Carrying a lower bound's operators from one molecule to another: 8 electrons in 6 orbitals of formyl chloride with its C–H bond stretched to 1.25 Å

Formyl chloride (CHClO, SMILES O=CCl), with its C–H bond stretched from 1.10 to 1.25 Å. It lies in the xy plane. Bond lengths in Å: O–C 1.18. We keep 8 electrons in 6 localized RHF/6-31G orbitals, and freeze the other 24. Filled in the mean field: 1 = πz(O–C), 2 = p(O), 3 = σ(C–H), 4 = pz(Cl). Empty: 5 = σ*(C–H), 6 = πz*(O–C).

Let a_p and b_p remove an up and a down electron from orbital p, and E_pq = a_p†a_q + b_p†b_q. Then H = Σ h_pq E_pq + ½ Σ (pq|rs) (E_pq E_rs − δ_qr E_ps) is defined by these rounded integrals, with h_pq = h_qp and (pq|rs) = (qp|rs) = (rs|pq). Any others are set to zero. That can drop small repulsion integrals. With that and the rounding, this H is only a model of the active space. Energies are in millihartree.
h11 = −3446, h22 = −3451, h33 = −3191, h44 = −2379, h55 = −2422, h66 = −3050, h14 = −29, h16 = −145, h23 = −129, h25 = 77, h35 = −354, h46 = 191
(11|11) = 580, (11|22) = 575, (11|33) = 356, (11|44) = 229, (11|55) = 350, (11|66) = 530, (22|22) = 735, (22|33) = 302, (22|44) = 213, (22|55) = 311, (22|66) = 493, (33|33) = 656, (33|44) = 242, (33|55) = 604, (33|66) = 430, (44|44) = 512, (44|55) = 235, (44|66) = 267, (55|55) = 607, (55|66) = 413, (66|66) = 549
(12|12) = 26, (13|13) = 16, (14|14) = 5, (15|15) = 10, (16|16) = 165, (23|23) = 5, (25|25) = 22, (26|26) = 15, (35|35) = 157, (36|36) = 37, (46|46) = 23, (56|56) = 22
(11|14) = −13, (11|16) = 91, (11|23) = 19, (11|25) = −37, (11|35) = 79, (11|46) = −55, (22|14) = −25, (22|16) = 159, (22|23) = 20, (22|25) = −72, (22|35) = 54, (22|46) = −49, (33|14) = 19, (33|16) = −99, (33|23) = −3, (33|25) = 42, (33|35) = 32, (33|46) = −36, (44|14) = 3, (44|16) = −36, (44|35) = 33, (44|46) = 53, (55|14) = 15, (55|16) = −81, (55|23) = −6, (55|25) = 42, (55|35) = −8, (55|46) = −34, (66|14) = 2, (66|16) = 2, (66|23) = 16, (66|25) = −16, (66|35) = 108, (66|46) = −51
(12|13) = 2, (12|15) = −2, (12|24) = −3, (12|26) = 17, (12|56) = −5, (13|15) = 11, (13|34) = 4, (13|36) = −24, (13|45) = 2, (13|56) = −17, (14|16) = −28, (14|25) = 7, (14|35) = 6, (15|26) = −4, (15|34) = 3, (15|36) = −16, (15|45) = 2, (15|56) = −13, (16|25) = −42, (16|35) = −37, (16|46) = −5, (23|25) = −2, (23|35) = 20, (23|46) = −3, (24|26) = −2, (25|35) = −10, (25|46) = 2, (26|56) = −2, (34|36) = −7, (34|56) = −4, (35|46) = −13, (36|45) = −3, (36|56) = 26, (45|56) = −3

E₀ is the lowest energy of this finite-basis H for 8 electrons with total spin 0. ⟨H⟩ is linear in the moments γ_pq = ⟨E_pq⟩ and Γ(pq|rs) = ⟨E_pq E_rs⟩ − δ_qr γ_ps, the spin-free one- and two-electron reduced density matrices (RDMs). As H is real, we can take the state to be real, with γ_pq = γ_qp and Γ(pq|rs) = Γ(rs|pq) = Γ(qp|sr). Minimizing ⟨H⟩ over all values of the moments that meet a chosen set of necessary conditions is a semidefinite program, and gives a lower bound (the variational 2-RDM method, or bootstrap).

Our operators are the excitations E_pq, the triplet excitations M_pq = √6 b_p†a_q, the singlet pairs S_pq = b_q a_p + b_p a_q, the triplet pairs T_pq = √6 a_q a_p, the hole pairs S† and T†, and c_p = √2 a_p and c†. The square roots only clear fractions. Averaging a state over all directions of its spin leaves γ and Γ unchanged, so we always do so, for trial states too. Then γ and Γ determine the averages of our operators' products. Normal ordering gives
⟨E_pq†E_rs⟩ = δ_pr γ_qs + Γ(qp|rs)
⟨M_pq†M_rs⟩ = 3δ_pr γ_qs − Γ(qp|rs) − 2Γ(qs|rp)
⟨S_pq†S_rs⟩ = Γ(pr|qs) + Γ(ps|qr)
⟨T_pq†T_rs⟩ = Γ(pr|qs) − Γ(ps|qr)
For holes, add 2δ_pq w_rs + 2δ_rs w_pq − δ_ps w_rq − δ_rq w_ps to each Γ(pq|rs), where w = δ − γ.

The N-representability conditions that we impose are:
- Sum rules, two for the number of electrons and one for the total spin: Σ γ_pp = 8, Σ_r Γ(pq|rr) = 7γ_pq and Σ_r Γ(pr|rq) = −2γ_pq.
- Box bounds: 0 ≤ γ_pp ≤ 2, 0 ≤ Γ(pp|qq) ≤ 4, and any other γ is within ±1 and Γ within ±2.
- ⟨A†A⟩ ≥ 0 for each single operator A above.
- The square O†O has ⟨O†O⟩ ≥ 0 for every real combination O of the operators in a chosen basis, so that their moment matrix ⟨A†B⟩ is positive semidefinite. It has a block for each type of operator, and the constant 1 counts as type E. Complete blocks give the P (S, T), Q (S†, T†) and G (E, M) conditions.

This H is small enough to diagonalize, so we do that first. To make a trial state, we take the main kets of the exact lowest state, and optimize and round their amplitudes. This trial state, which we don't normalize, gives an upper bound. In its kets, pq creates the singlet pair a_p†b_q† + a_q†b_p†, and pp creates a_p†b_p†.
ψ = 200|11 22 33 44⟩ − 39|22 33 44 66⟩ − 22|11 22 44 55⟩ − 6|16 22 33 44⟩ − 5|13 22 44 56⟩ + 5|16 25 33 44⟩ + 5|22 44 55 66⟩ − 4|11 22 44 66⟩ − 3|11 22 33 66⟩ − 3|11 23 44 55⟩ + 3|11 25 33 44⟩ − 3|11 33 44 66⟩ − 3|14 22 33 66⟩ − 2|11 22 35 44⟩ − 2|11 33 44 55⟩ + 2|25 33 44 66⟩ + |11 22 35 46⟩ + |16 22 44 55⟩ + |22 35 44 66⟩
Its energy is U ≈ −14945.583, and its correlation energy, counted from its first ket, is 59. The orbitals hold 1.92, 2.00, 1.97, 2.00, 0.03 and 0.08 electrons. By the gap we mean U minus the lower bound, and by a gain or loss a rise or fall of the lower bound. We also solve with complete blocks beforehand, and use that bound and E₀ to judge our progress and decide when to stop.

We start with these operators in the basis:
Complete blocks: E, M
The bound is then −14959.13.

At each step we look for single operators or small groups that would rule out the current minimizer, and shortlist them, mainly by cheap estimates that use ψ. We try each candidate by solving again, and keep the one that raises the bound most per operator. Those that we show or work through are picked afterwards: the winner, and a sample that favours large gains and violations. Choices are made before rounding, and ties or very near ties are broken arbitrarily. Gains, losses and computed bounds follow from the rounded gaps, so a very small gain or loss shows as zero. Moments, matrix entries, weights and other diagnostics are each rounded from unrounded values, so they can disagree in the last digits, or show as zero when small. Numbers are computed in floating point unless they are called proved. Proved bounds are rounded outwards, and the windows between them come from the printed numbers, as do percentages. By the minimizer we mean the optimal moments, taken near their analytic centre if they aren't unique.

The dual solution is a certificate: it writes ⟨H⟩ as the bound plus nonnegative terms, such as weighted squares. A term's slack is its value in ψ, so the slacks add up to the gap and show where the bound, or ψ, falls short. In a tight certificate, an operator's square can therefore have a large weight only if the operator nearly annihilates ψ. A certificate's split into squares isn't unique, so squares that we quote in different places can come from different splits. If a square averages to −v at the minimizer, forcing it up to zero should raise the bound by about kv²/2, where k is its stiffness. A new operator often gains more than that, since it allows other squares too. One extra solve gives the stiffness of every square: 1/k = gᵀ(∇²Φ)⁻¹g, where g is the gradient of that average with respect to the independent moments, and Φ = −μ Σ log det is the interior-point solver's barrier, summed over the blocks and scalar inequalities, at the central path's point with μ = gap/200. These estimates can be a poor guide, so we leave them out at steps where box bounds account for much of the gap, and out of a step's table, or its set of worked examples, if that has an estimate far above the gap.

Step 1. The gap is 13.55. We try 12 candidates, and show 6.
Slack in each block or other part of the certificate, leaving out any that rounds to zero: single operators 0.9, E 8.4, M 4.3.
(a) The minimizer has Γ(36|36) = −0.24 (−0.04 in ψ; coefficient 37 in ⟨H⟩, counting every term with this moment), γ33 = 1.961, γ55 = 0.05, γ66 = 0.10, Γ(33|33) = 1.957, Γ(35|35) = −0.27, Γ(55|55) = 0.04, Γ(56|56) = 0.01 and Γ(66|66) = 0.09. For O = S33† + 0.1 S55† + 0.1 S66†,
⟨O†O⟩ = [4 − 4γ33 + 2Γ(33|33)] + 0.01[4 − 4γ55 + 2Γ(55|55)] + 0.01[4 − 4γ66 + 2Γ(66|66)] + 0.4Γ(35|35) + 0.4Γ(36|36) + 0.04Γ(56|56) = 0.070 + 0.039 + 0.038 − 0.108 − 0.096 + 0.000 = −0.057, against 0.025 in ψ.
Adding S33†, S55† and S66† would give the enlarged matrix the lowest eigenvalue −0.061, whose eigenvector's square has stiffness 1100, which suggests a gain of 2.0. They gain 3.82.
(b) The minimizer has Γ(22|44) = 3.959 (3.990 in ψ) and Γ(14|22) = 0.026 (0.011 in ψ; coefficient −50 in ⟨H⟩). For A = T12† and B = T24†,
⟨A†A⟩ = 6 − 3γ11 − 3γ22 + Γ(11|22) − Γ(12|21) = 0
⟨A†B⟩ = 3γ14 + Γ(12|24) − Γ(14|22) = −0.013, ⟨B†B⟩ = 6 − 3γ22 − 3γ44 + Γ(22|44) − Γ(24|42) = 0
So O = A + B has ⟨O†O⟩ = −0.026, against 0.0041 in ψ.
Adding T12† and T24† would give eigenvalue −0.013 and stiffness 1200, so we expect 0.10. They gain 0.15.
(c) The minimizer has Γ(36|36) = −0.240 (−0.04 in ψ; coefficient 37 in ⟨H⟩), Γ(11|11) = 1.90, Γ(13|13) = 0.00, Γ(16|16) = −0.372 and Γ(66|66) = 0.090. For O = S66 + 0.2 S11 + 0.1 S33,
⟨O†O⟩ = 2Γ(66|66) + 0.08Γ(11|11) + 0.02Γ(33|33) + 0.8Γ(16|16) + 0.4Γ(36|36) + 0.08Γ(13|13) = 0.180 + 0.152 + 0.039 − 0.298 − 0.096 + 0.000 = −0.023, against 0.031 in ψ.
Adding S11, S33 and S66 would give eigenvalue −0.024 and stiffness 790, so we expect 0.23. They gain 0.27.
Gains from other candidates: S11†, S33† and S66† → 0.87; S22† and S55† → 0.15; T12† and T56† → 0.44.
We keep S33†, S55† and S66†. To see why S33† and S55† go together, note that S33†|11 22 44 55⟩ = S55†|11 22 33 44⟩. These kets have amplitudes −22 and 200 in ψ, so they cancel in S33† + 0.11 S55†. Its square averages to 0.0016 in ψ, against 0.050 for S33† alone. The new certificate has S55† in the square of S33† + 0.12 S55† + 0.06 S66†, with weight 139, and its cross terms with S55† supply 68 of the coefficient 157 of Γ(35|35) in ⟨H⟩.

Step 2. The gap is 9.73. We try 14 candidates, and show 9.
(a) The minimizer has Γ(25|25) = −0.09 (−0.02 in ψ; coefficient 22 in ⟨H⟩), Γ(35|35) = −0.238 (−0.217 in ψ; coefficient 157 in ⟨H⟩), Γ(22|22) = 1.97, Γ(23|23) = 0.00, Γ(33|33) = 1.96 and Γ(55|55) = 0.023. For O = S55 + 0.1 S33 + 0.05 S22,
⟨O†O⟩ = 2Γ(55|55) + 0.02Γ(33|33) + 0.005Γ(22|22) + 0.4Γ(35|35) + 0.2Γ(25|25) + 0.02Γ(23|23) = 0.0460 + 0.0392 + 0.0099 − 0.0952 − 0.0180 + 0.0000 = −0.0181, against 0.0090 in ψ.
Adding S22, S33 and S55 would give eigenvalue −0.020 and stiffness 1800, so we expect 0.36. They gain 0.36.
(b) The minimizer has Γ(26|26) = −0.084 (−0.03 in ψ; coefficient 15 in ⟨H⟩), Γ(12|12) = −0.004 (0.006 in ψ; coefficient 26 in ⟨H⟩), Γ(22|22) = 1.974 (1.993 in ψ), γ11 = 1.915, γ22 = 1.987, γ66 = 0.10, Γ(11|11) = 1.901, Γ(16|16) = −0.373 and Γ(66|66) = 0.09. For O = S11† + S22† + 0.2 S66†,
⟨O†O⟩ = [4 − 4γ11 + 2Γ(11|11)] + [4 − 4γ22 + 2Γ(22|22)] + 0.04[4 − 4γ66 + 2Γ(66|66)] + 4Γ(12|12) + 0.8Γ(16|16) + 0.8Γ(26|26) = 0.142 + 0.000 + 0.151 − 0.016 − 0.298 − 0.067 = −0.088, against 0.0022 in ψ.
Adding S11† and S22† would give eigenvalue −0.088 and stiffness 180, so we expect 0.70. They gain 1.08, and separately they gain 0.31 and 0.44.
(c) The minimizer has Γ(44|44) = 1.988 (1.999 in ψ) and Γ(46|46) = −0.09 (−0.03 in ψ; coefficient 23 in ⟨H⟩). For A = S44† and B = S66†,
⟨A†A⟩ = 4 − 4γ44 + 2Γ(44|44) = 0
⟨A†B⟩ = 2Γ(46|46) = −0.18, ⟨B†B⟩ = 4 − 4γ66 + 2Γ(66|66) = 3.77
So O = A + 0.05B has ⟨O†O⟩ = −0.0086, against 0.0047 in ψ.
Adding S44† would give eigenvalue −0.010 and stiffness 510, so we expect 0.03. It gains 0.63.
Gains from other candidates: S11, S33 and S55 → 0.25; S11† → 0.31; S16† → 0.19; S22† → 0.44; S46† → 0.07; T12† and T56† → 0.34.
We keep S44†, which puts a singlet pair into pz(Cl). Note that S44†|11 22 33 66⟩ = S66†|11 22 33 44⟩. These kets have amplitudes −3 and 200 in ψ, so they cancel in S44† + 0.015 S66†. Its square averages to 0.000011 in ψ, against 0.00085 for S44† alone. The new certificate has S44† in the square of S44† + 0.023 S66† + …, with weight 152, and its cross terms with S44† supply 14 of the coefficient 23 of Γ(46|46) in ⟨H⟩.

Step 3. The gap is 9.10. We try 13 candidates, and show 8.
Slack by part: single operators 0.5, E 4.9, M 2.8, S† 0.9.
(a) The minimizer has Γ(11|22) = 3.807 (3.834 in ψ) and Γ(12|21) = −1.898 (−1.917 in ψ; coefficient 26 in ⟨H⟩). For A = T12† and B = T56†,
⟨A†A⟩ = 6 − 3γ11 − 3γ22 + Γ(11|22) − Γ(12|21) = 0
⟨A†B⟩ = Γ(15|26) − Γ(16|25) = −0.20, ⟨B†B⟩ = 6 − 3γ55 − 3γ66 + Γ(55|66) − Γ(56|65) = 5.64
So O = A + 0.04B has ⟨O†O⟩ = −0.0070, against 0.0020 in ψ.
Adding T12† and T56† would give eigenvalue −0.0074 and stiffness 14000, so we expect 0.38. They gain 0.34.
(b) The minimizer has Γ(36|36) = −0.11 (−0.04 in ψ; coefficient 37 in ⟨H⟩) and Γ(15|15) = −0.06 (0.00 in ψ; coefficient 10 in ⟨H⟩). For A = S11†, B = S33†, C = S66† and D = S55†,
⟨A†A⟩ = 4 − 4γ11 + 2Γ(11|11) = 0.145
⟨A†B⟩ = 2Γ(13|13) = 0.009, ⟨B†B⟩ = 4 − 4γ33 + 2Γ(33|33) = 0.070
⟨A†C⟩ = 2Γ(16|16) = −0.75, ⟨B†C⟩ = 2Γ(36|36) = −0.22, ⟨C†C⟩ = 4 − 4γ66 + 2Γ(66|66) = 3.77
⟨A†D⟩ = 2Γ(15|15) = −0.12, ⟨B†D⟩ = 2Γ(35|35) = −0.48, ⟨C†D⟩ = 2Γ(56|56) = 0.03, ⟨D†D⟩ = 4 − 4γ55 + 2Γ(55|55) = 3.90
So O = A + 0.9B + 0.2C + 0.1D has ⟨O†O⟩ = −0.081, against 0.0022 in ψ.
Adding S11† would give eigenvalue −0.051 and stiffness 150, so we expect 0.20. It gains 0.27.
(c) The minimizer has Γ(22|22) = 1.974 (1.993 in ψ) and Γ(25|25) = −0.09 (−0.02 in ψ; coefficient 22 in ⟨H⟩). For A = S22† and B = S55†,
⟨A†A⟩ = 4 − 4γ22 + 2Γ(22|22) = 0.002
⟨A†B⟩ = 2Γ(25|25) = −0.19, ⟨B†B⟩ = 4 − 4γ55 + 2Γ(55|55) = 3.90
So O = A + 0.05B has ⟨O†O⟩ = −0.0073, against 0.0073 in ψ.
Adding S22† would give eigenvalue −0.033 and stiffness 530, so we expect 0.29. It gains 0.45.
Gains from other candidates: S11, S33 and S55 → 0.22; S22, S33 and S55 → 0.33; S33 and S55 → 0.14; S11† and S22† → 1.03; S46† → 0.17.
We keep S11† and S22†. Note that S11†|22 33 44 66⟩ = S66†|11 22 33 44⟩. These kets have amplitudes −39 and 200 in ψ, so they cancel in S11† + 0.2 S66†. Its square averages to 0.0016 in ψ, against 0.15 for S11† alone. The new certificate has S11† in the square of S11† + 0.57 S22† + 0.51 S33† + 0.24 S66† + …, with weight 11, and its cross terms with S11† supply 25 of the coefficient 26 of Γ(12|12) in ⟨H⟩.

With 6 operators added, the gap is 8.07. We stop here, and accept this gap against the 3.38 that complete blocks would leave. We try removing each operator in turn, and drop 16 that add little. We keep these, with a gap of 8.60:
Block E: all but E12, E24, E34, E44 and E54
Block M: all but M14, M21, M24, M34, M42, M43, M44, M54, M56, M63 and M65
Block S†: S11†, S22†, S33†, S44†, S55†, S66†

The sum-of-squares certificate for the conditions that we chose, rounded to rational numbers and verified in exact arithmetic, proves E₀ ≥ −14954.19. These are some of its main squares:
weight | operator | slack
269 | E35 − 0.23 E55 + 0.19 E66 − 0.18 E16 + … | 0.5
219 | E16 + 0.71 E22 + 0.46 E11 − 1.84 + … | 1.1
112 | S33† + 0.13 S22† + 0.12 S55† + 0.07 S66† + … | 0.7
36 | M16 + 0.4 M66 − 0.26 M25 − 0.2 M11 + … | 0.1
Since E35 puts an electron into the nearly full σ(C–H), it nearly annihilates ψ, and its square averages to only 0.026 there.

With the trial state, we have proved −14954.19 ≤ E₀ ≤ −14945.58, a window of 8.61, or 15% of ψ's correlation energy. Our earlier diagonalization gave E₀ ≈ −14946.05, so the lower bound is off by 8.14 and the upper by 0.47.

The next molecule: The singlet CH₃NO (SMILES [CH]ON), with its O–N bond stretched from 1.54 to 2.65 Å. Bond lengths in Å: C–O 1.21. We keep 8 electrons in 6 localized RHF/6-31G orbitals, and freeze the other 16. Filled in the mean field: 1 = π(C–O), 2 = sp(C) − p(N), 3 = σ(O–N), 4 = sp(N). Empty: 5 = σ*(C–O–N), 6 = π*(C–O). We choose molecules whose active orbitals, when localized, have the same pattern of σ and π bonds, if any. We number each one's orbitals to match the last as well as we can, by their integrals and mean-field density, and carry each operator over by those numbers. H now has these integrals:
h11 = −3280, h22 = −2665, h33 = −3218, h44 = −2668, h55 = −2743, h66 = −2663, h12 = 4, h13 = 6, h14 = −2, h15 = −1, h16 = 264, h23 = 132, h24 = −48, h25 = 71, h26 = 4, h34 = −49, h35 = −288, h36 = −7, h45 = 77, h46 = 1, h56 = −2
(11|11) = 631, (11|22) = 339, (11|33) = 517, (11|44) = 189, (11|55) = 385, (11|66) = 503, (22|22) = 498, (22|33) = 291, (22|44) = 215, (22|55) = 347, (22|66) = 452, (33|33) = 555, (33|44) = 293, (33|55) = 417, (33|66) = 394, (44|44) = 768, (44|55) = 385, (44|66) = 164, (55|55) = 424, (55|66) = 358, (66|66) = 564
(12|12) = 16, (13|13) = 25, (15|15) = 11, (16|16) = 141, (23|23) = 35, (24|24) = 12, (25|25) = 116, (26|26) = 60, (34|34) = 15, (35|35) = 139, (36|36) = 9, (45|45) = 35, (56|56) = 15
(11|14) = 3, (11|15) = 2, (11|16) = −124, (11|23) = −66, (11|24) = 9, (11|25) = 34, (11|34) = 4, (11|35) = 161, (11|45) = −14, (22|14) = 2, (22|16) = 79, (22|23) = −43, (22|24) = 5, (22|25) = 119, (22|34) = 3, (22|35) = −3, (22|45) = −6, (22|46) = 2, (33|16) = −119, (33|23) = −37, (33|24) = 11, (33|25) = −28, (33|34) = 7, (33|35) = 141, (33|36) = 2, (33|45) = −17, (44|13) = −2, (44|14) = −2, (44|15) = −2, (44|16) = −21, (44|23) = 81, (44|24) = −2, (44|25) = −136, (44|35) = −114, (44|36) = 2, (44|45) = −3, (44|46) = −6, (55|16) = −37, (55|23) = −2, (55|24) = 6, (55|25) = −19, (55|34) = 5, (55|35) = 18, (55|45) = −11, (66|13) = −2, (66|14) = 3, (66|16) = 29, (66|23) = −63, (66|24) = 7, (66|25) = 99, (66|34) = 3, (66|35) = 82, (66|45) = −9, (66|46) = 3
(12|13) = −4, (12|15) = 3, (12|26) = 29, (12|56) = 11, (13|15) = 12, (13|26) = 2, (13|36) = −12, (13|56) = −10, (15|26) = 10, (15|36) = −9, (16|23) = 5, (16|24) = −2, (16|25) = 50, (16|35) = −78, (16|36) = −2, (16|45) = 4, (16|46) = 2, (23|25) = −49, (23|35) = −50, (24|34) = 13, (24|35) = 3, (24|45) = −20, (25|34) = −2, (25|35) = 26, (25|45) = 2, (25|46) = 2, (26|36) = −4, (26|56) = 19, (34|45) = −23, (35|45) = −4, (36|56) = 2

As before, we first diagonalize H, solve with complete blocks, and make a trial state:
ψ = 100|11 22 33 44⟩ − 17|11 22 44 55⟩ − 15|11 33 44 55⟩ − 14|22 33 44 66⟩ + 9|11 23 44 55⟩ − 7|11 33 44 66⟩ − 7|16 25 33 44⟩ + 6|16 22 35 44⟩ + 5|16 22 33 44⟩ − 4|16 33 44 55⟩ − 3|11 22 33 55⟩ − 3|11 25 33 44⟩ − 3|15 26 33 44⟩ + 3|16 22 44 55⟩ + 3|33 44 55 66⟩ − 2|11 22 34 55⟩ + 2|11 44 55 66⟩ − 2|22 35 44 66⟩ + 2|25 33 44 66⟩ + |16 23 44 55⟩ + |22 44 55 66⟩
Its energy is U ≈ −14138.829, and its correlation energy, counted from its first ket, is 99. The orbitals hold 1.93, 1.91, 1.92, 2.00, 0.16 and 0.08 electrons.

With the same 63 operators, the bound is −14394.8 and the gap is 256.0. This is what removing some of them would lose, for the last H and for this one:
operator | loss before | loss now
E15 | 7.10 | 8.7
E16 | 165.1 | 232
E41 | 0.92 | 0.9
M11 | 0.45 | 1.3
M35 | 3.40 | 4.7
M55 | 0.28 | 0.4

Step 1. The gap is 256.0. We try 30 candidates, and show 10.
Terms with most slack, taking at most one from each block: 46(2 − Γ(34|54)) has 92; 40(2 − Γ(24|54)) has 80.
(a) The minimizer has Γ(24|54) = 2 (0.00 in ψ; coefficient −40 in ⟨H⟩), γ22 = 1.87, γ44 = 1.96, Γ(24|42) = −1.83 and Γ(45|54) = −0.23. For O = E42 − 0.7 E54,
⟨O†O⟩ = [γ22 + Γ(24|42)] + 0.49[γ44 + Γ(45|54)] − 1.4Γ(24|54) = 0.04 + 0.85 − 2.80 = −1.91, against 0.90 in ψ.
Adding E54 would constrain Γ(34|54) and Γ(24|54), whose box-bound terms have slack 92 + 80 = 172. It gains 150.5.
(b) The minimizer has γ55 = 0.26, Γ(22|44) = 3.67 and Γ(44|55) = 0.46. For O = M24 + M45,
⟨O†O⟩ = [3γ44 − 2Γ(22|44) − Γ(24|42)] + [3γ55 − 2Γ(44|55) − Γ(45|54)] − 6Γ(24|54) = 0.37 + 0.09 − 12.00 = −11.54, against 0.3 in ψ.
Adding M24 would constrain Γ(24|54), whose box-bound term has slack 80. It gains 78.0.
Gains from other candidates: E24 → 130.1; E34 → 142.4; M24, M34 and M43 → 220.3; M34 → 89.8; S25, S35 and S44 → 145.2; S23† → 52.4; S23†, S25† and S35† → 228.9; S35† → 94.2.
We keep E54, which moves an electron from sp(N) to σ*(C–O–N).

Step 2. The gap is 105.5. We try 30 candidates, and show 9.
Terms with most slack: 26(2 + Γ(24|34)) has 52; the square of E43 + 0.87 E42 − 0.59 E45 − 0.73 + … with weight 45 has 21.
(a) The minimizer has Γ(24|34) = −2 (0.00 in ψ; coefficient 26 in ⟨H⟩), γ22 = 1.85, γ33 = 1.87, γ44 = 1.89, Γ(22|33) = 3.49, Γ(23|32) = −1.75 and Γ(44|44) = 1.78. For O = S23† + S44†,
⟨O†O⟩ = [2 − γ22 − γ33 + Γ(22|33) + Γ(23|32)] + [4 − 4γ44 + 2Γ(44|44)] + 4Γ(24|34) = 0.02 + 0.00 − 8.00 = −7.98, against 0.05 in ψ.
Adding S23† would constrain Γ(24|34), whose box-bound term has slack 52. It gains 52.3.
(b) The minimizer has Γ(24|42) = −1.71 and Γ(34|43) = −1.72. For O = E34 + E42,
⟨O†O⟩ = [γ44 + Γ(34|43)] + [γ22 + Γ(24|42)] + 2Γ(24|34) = 0.17 + 0.14 − 4.00 = −3.69, against 0.10 in ψ.
Adding E34 would constrain Γ(24|34), whose box-bound term has slack 52. It gains 64.2.
(c) The minimizer has Γ(22|44) = 3.52 and Γ(33|44) = 3.57. For O = M34 − M42,
⟨O†O⟩ = [3γ44 − 2Γ(33|44) − Γ(34|43)] + [3γ22 − 2Γ(22|44) − Γ(24|42)] + 6Γ(24|34) = 0.25 + 0.22 − 12.00 = −11.53, against 0.3 in ψ.
Adding M34 and M42 would constrain Γ(24|34), whose box-bound term has slack 52. They gain 62.6, and separately they gain 11.4 and 0.9.
Gains from other candidates: E24 → 60.7; M21 → 1.4; M24 and M43 → 57.9; S23, S35 and S44 → 27.1; S23 and S44 → 19.4; S45† → 0.4.
We keep E34, which moves an electron from sp(N) to σ(O–N).

Step 3. The gap is 41.3. We try 30 candidates, and show 8.
Slack by part: single operators 1.2, E 30.6, M 6.6, S† 2.9.
The off-diagonal moments that lower the minimizer's energy most, relative to ψ, are Γ(11|35) = −0.03 (0.03 in ψ; coefficient 322 in ⟨H⟩), Γ(33|35) = −0.04 (0.02 in ψ; coefficient 282 in ⟨H⟩), Γ(24|54) = 0.41 (0.00 in ψ; coefficient −40 in ⟨H⟩) and Γ(22|25) = −0.12 (−0.07 in ψ; coefficient 238 in ⟨H⟩).
add | lowest eigenvector of the enlarged matrix | eigenvalue −v | eigenvector's square in ψ | k | kv²/2 | gain
E24 | 0.7 E45 − 0.7 E24 − 0.06 E34 + 0.05 E36 + … | −0.30 | 0.042 | 270 | 12 | 8.6
M21 | 0.7 M12 + 0.5 M21 − 0.3 M26 + 0.2 M46 + … | −0.10 | 0.10 | 69 | 0.3 | 1.1
M24 | 0.7 M45 + 0.7 M24 + 0.05 M35 − 0.05 M31 + … | −1.0 | 0.13 | 23 | 12 | 8.1
M42 | 0.5 M42 + 0.4 M32 − 0.4 M12 − 0.3 M11 + … | −0.075 | 0.068 | 36 | 0.1 | 0.6
M43 | 0.6 M43 + 0.5 M35 + 0.4 M32 − 0.2 M12 + … | −0.11 | 0.060 | 19 | 0.1 | 0.4
M56 | 0.8 M56 + 0.3 M26 − 0.3 M12 − 0.3 M15 + … | −0.12 | 0.12 | 35 | 0.3 | 0.8
S25† | 0.7 S25† − 0.7 S44† + 0.07 S22† + 0.06 S11† + … | −0.83 | 0.017 | 52 | 18 | 12.4
T24†, T34† | 0.7 T24† + 0.7 T34† | −0.067 | 0 | 210 | 0.5 | 1.0
We keep S25†, which puts a singlet pair into sp(C) − p(N) and σ*(C–O–N). The new certificate has S25† in the square of S22† + 0.6 S25† − 0.34 S44† + 0.32 S33† + …, with weight 43, and its cross terms with S25† supply −35 of the coefficient −40 of Γ(24|54) in ⟨H⟩.

Step 4. The gap is 28.86. We try 30 candidates, and show 10.
Terms with most slack: the square of E16 − 0.67 E35 − 0.62 E33 + 1.65 + … with weight 164 has 6; the square of S22† + 0.45 S25† + 0.41 S44† + 0.29 S11† + … with weight 44 has 2.5; the square of M22 + 0.81 M35 − 0.76 M16 − 0.58 M66 + … with weight 9.1 has 1.9.
(a) The minimizer has Γ(16|42) = 0.07 (0.00 in ψ; coefficient −4 in ⟨H⟩) and Γ(12|12) = 0.06 (0.02 in ψ; coefficient 16 in ⟨H⟩). For A = M21, B = M46 and C = M12,
⟨A†A⟩ = 3γ11 − 2Γ(11|22) − Γ(12|21) = 0.18
⟨A†B⟩ = −Γ(12|46) − 2Γ(16|42) = −0.13, ⟨B†B⟩ = 3γ66 − 2Γ(44|66) − Γ(46|64) = 0.03
⟨A†C⟩ = −3Γ(12|12) = −0.18, ⟨B†C⟩ = −Γ(12|64) − 2Γ(14|62) = 0.01, ⟨C†C⟩ = 3γ22 − 2Γ(11|22) − Γ(12|21) = 0.13
So O = A + B + 0.8C has ⟨O†O⟩ = −0.24, against 0.24 in ψ.
Adding M21 would give eigenvalue −0.15 and stiffness 23, so we expect 0.26. It gains 1.86.
(b) The minimizer has Γ(55|66) = 0.20 (0.04 in ψ) and Γ(15|65) = −0.05 (0.00 in ψ; coefficient 0 in ⟨H⟩). For A = M56, B = M15, C = M12 and D = M26,
⟨A†A⟩ = 3γ66 − 2Γ(55|66) − Γ(56|65) = 0.08
⟨A†B⟩ = −3Γ(15|65) = 0.137, ⟨B†B⟩ = 3γ55 − 2Γ(11|55) − Γ(15|51) = 0.15
⟨A†C⟩ = −Γ(12|65) − 2Γ(15|62) = 0.07, ⟨B†C⟩ = 3γ25 − 2Γ(11|25) − Γ(12|51) = 0.00, ⟨C†C⟩ = 3γ22 − 2Γ(11|22) − Γ(12|21) = 0.13
⟨A†D⟩ = −2Γ(25|66) − Γ(26|65) = 0.02, ⟨B†D⟩ = −2Γ(12|65) − Γ(15|62) = 0.13, ⟨C†D⟩ = −3Γ(12|62) = 0.11, ⟨D†D⟩ = 3γ66 − 2Γ(22|66) − Γ(26|62) = 0.30
So O = A − 0.9B − 0.6C + 0.4D has ⟨O†O⟩ = −0.16, against 0.24 in ψ.
Adding M56 would give eigenvalue −0.092 and stiffness 66, so we expect 0.28. It gains 0.62.
Gains from other candidates: M24 → 0.16; M54 → 0.12; M65 → 0.40; S13† → 0.01; S16† → 2.76; S35† → 2.34; S45† → 0.60; T15†, T26† and T36† → 1.37.
We keep S16†, which puts a singlet pair into π(C–O) and π*(C–O). The new certificate has S16† in the square of S22† + 0.59 S25† + 0.43 S16† − 0.26 S11† + …, with weight 31, and its cross terms with S16† supply 53 of the coefficient 58 of Γ(12|62) in ⟨H⟩.

With 4 operators added, the gap is 26.10. We stop here, and accept this gap against the 10.29 that complete blocks would leave. We try removing each operator in turn, and drop 11 that add little. We keep these, with a gap of 28.05:
Block E: all but E12, E14, E24, E44, E63 and E64
Block M: M11, M16, M22, M23, M25, M26, M32, M33, M35, M36, M41, M45, M51, M52, M53, M61, M66
Block S†: S11†, S16†, S22†, S25†, S33†, S44†, S55†, S66†

The sum-of-squares certificate for the conditions that we chose, rounded to rational numbers and verified in exact arithmetic, proves E₀ ≥ −14166.89. These are some of its main squares:
weight | operator | slack
405 | E66 + 0.88 E11 + 0.77 E22 − 4.58 + … | 3.5
214 | E16 − 0.49 E11 − 0.45 E33 + 1.34 + … | 4.0
70 | E35 + 0.62 E33 − 0.48 E25 − 1.99 + … | 2.0
57 | S22† + 0.52 S25† + 0.23 S16† + 0.21 S55† + … | 2.4
The sum E11 + E66 counts the electrons in π(C–O) and π*(C–O) together, and that number fluctuates much less than its parts: its variance is 0.019 in ψ, against 0.12 for E66 alone.

With the trial state, we have proved −14166.89 ≤ E₀ ≤ −14138.82, a window of 28.07, or 28% of ψ's correlation energy. Our earlier diagonalization gave E₀ ≈ −14140.72, so the lower bound is off by 26.17 and the upper by 1.90.

Here is a summary, with the gap that each H has if we give it the final basis, or complete blocks:
molecule | gap at first | added | dropped | kept | gap then | with the final basis | with complete blocks
1 | 13.55 | 6 | 16 | 63 | 8.60 | 16.64 | 3.38
2 | 256.0 | 4 | 11 | 56 | 28.05 | 28.05 | 10.29